Squares of differential operators for a quartic dispersion

(a) On the line, with p = −i d/dx, let H = p⁴ + 6p² + x⁴ + 2x². Enclose E₀, the infimum of ⟨H⟩.
(b) As in (a), with H = p⁴ + 6p² + 2x⁴ + 2x².
(c) As in (a), with H = p⁴ + 6p² + 4x⁴ + 2x².

Bounds are rounded outwards (lower ones down, upper ones up). Gaps and percentages come from the rounded numbers as printed.

(a) H is real, so take ψ real. Products are reduced by parts: ∫fψψ′ = −½∫f′ψ², ∫fψ′ψ″ = −½∫f′ψ′² and ∫fψψ″ = ∫(½f″ψ² − fψ′²).

The squares
  ‖ψ″ + (1/3)ψ‖² = ⟨p⁴ − (2/3)p² + 1/9⟩
  ‖x²ψ − (2/3)ψ‖² = ⟨x⁴ − (4/3)x² + 4/9⟩
  (20/3)‖ψ′ + (7/10)xψ‖² = ⟨(20/3)p² + (49/15)x² − 14/3⟩
  (1/15)‖xψ‖² = ⟨(1/15)x²⟩
add up to ⟨H − 37/9⟩, so E₀ ≥ 37/9 > 4.111.

Mixing xψ′ into the squares does better:
  ‖ψ″ + x²ψ + (7/5)xψ′ + (2/5)ψ‖² = ⟨p⁴ − (1/25)px²p − (11/5)p² + x⁴ − (17/5)x² + 8/5⟩
  (1/25)‖xψ′ + ψ‖² = ⟨(1/25)px²p⟩
  (41/5)‖ψ′ + (33/41)xψ‖² = ⟨(41/5)p² + (1089/205)x² − 33/5⟩
  (18/205)‖xψ‖² = ⟨(18/205)x²⟩
These add up to ⟨H − 5⟩, so E₀ ≥ 5.

The state e^(−3x²/8) has ⟨p⁴⟩ = 27/64, ⟨p²⟩ = 3/8, ⟨x⁴⟩ = 4/3 and ⟨x²⟩ = 2/3, so E₀ ≤ 27/64 + 9/4 + 4/3 + 4/3 = 1025/192 < 5.339.

The state (1 + x²/3)e^(−2x²/3) has ⟨p⁴⟩ = 140/249, ⟨p²⟩ = 110/249, ⟨x⁴⟩ = 4833/5312 and ⟨x²⟩ = 381/664, so E₀ ≤ 140/249 + 220/83 + 4833/5312 + 381/332 = 83987/15936 < 5.271.

So 5.000 ≤ E₀ ≤ 5.271, a gap of 5.2% of the height above the least value of H's Weyl symbol (5.22). Numerically (uncertified) E₀ ≈ 5.2217. On the same scale the lower bounds 4.111 and 5.000 miss it by 21% and 4.2%, and the upper bounds 5.339 and 5.271 by 2.2% and 0.94%.

(b) The squares
  ‖ψ″ + (1/2)ψ‖² = ⟨p⁴ − p² + 1/4⟩
  2‖x²ψ − (5/8)ψ‖² = ⟨2x⁴ − (5/2)x² + 25/32⟩
  7‖ψ′ + (11/14)xψ‖² = ⟨7p² + (121/28)x² − 11/2⟩
  (5/28)‖xψ‖² = ⟨(5/28)x²⟩
add up to ⟨H − 143/32⟩, so E₀ ≥ 143/32 > 4.468.

The state e^(−x²/2) has ⟨p⁴⟩ = 3/4, ⟨p²⟩ = 1/2, ⟨x⁴⟩ = 3/4 and ⟨x²⟩ = 1/2, so E₀ ≤ 3/4 + 3 + 3/2 + 1 = 25/4 = 6.25.

The state (1 + x²/3)e^(−2x²/3) has ⟨p⁴⟩ = 140/249, ⟨p²⟩ = 110/249, ⟨x⁴⟩ = 4833/5312 and ⟨x²⟩ = 381/664, so E₀ ≤ 140/249 + 220/83 + 4833/2656 + 381/332 = 49243/7968 < 6.181.

So 4.468 ≤ E₀ ≤ 6.181, a gap of 28% of the height above the least value of H's Weyl symbol (6.12). Numerically (uncertified) E₀ ≈ 6.1194. On the same scale the lower bound misses it by 27%, and the upper bounds 6.250 and 6.181 by 2.1% and 1.0%.

(c) The squares
  ‖ψ″ + (1/2)ψ‖² = ⟨p⁴ − p² + 1/4⟩
  4‖x²ψ − (5/8)ψ‖² = ⟨4x⁴ − 5x² + 25/16⟩
  7‖ψ′ + xψ‖² = ⟨7p² + 7x² − 7⟩
add up to ⟨H − 83/16⟩, so E₀ ≥ 83/16 > 5.187.

Mixing xψ′ into the squares does better:
  ‖ψ″ + 2x²ψ + 2xψ′ + ψ‖² = ⟨p⁴ − 4p² + 4x⁴ − 8x² + 3⟩
  10‖ψ′ + xψ‖² = ⟨10p² + 10x² − 10⟩
These add up to ⟨H − 7⟩, so E₀ ≥ 7.

The state e^(−5x²/8) has ⟨p⁴⟩ = 75/64, ⟨p²⟩ = 5/8, ⟨x⁴⟩ = 12/25 and ⟨x²⟩ = 2/5, so E₀ ≤ 75/64 + 15/4 + 48/25 + 4/5 = 12227/1600 < 7.642.

The state (1 + x²/3)e^(−5x²/6) has ⟨p⁴⟩ = 1475/1476, ⟨p²⟩ = 145/246, ⟨x⁴⟩ = 423/820 and ⟨x²⟩ = 35/82, so E₀ ≤ 1475/1476 + 145/41 + 423/205 + 35/41 = 55003/7380 < 7.453.

So 7.000 ≤ E₀ ≤ 7.453, a gap of 6.1% of the height above the least value of H's Weyl symbol (7.40). Numerically (uncertified) E₀ ≈ 7.3981. On the same scale the lower bounds 5.187 and 7.000 miss it by 30% and 5.4%, and the upper bounds 7.642 and 7.453 by 3.3% and 0.74%.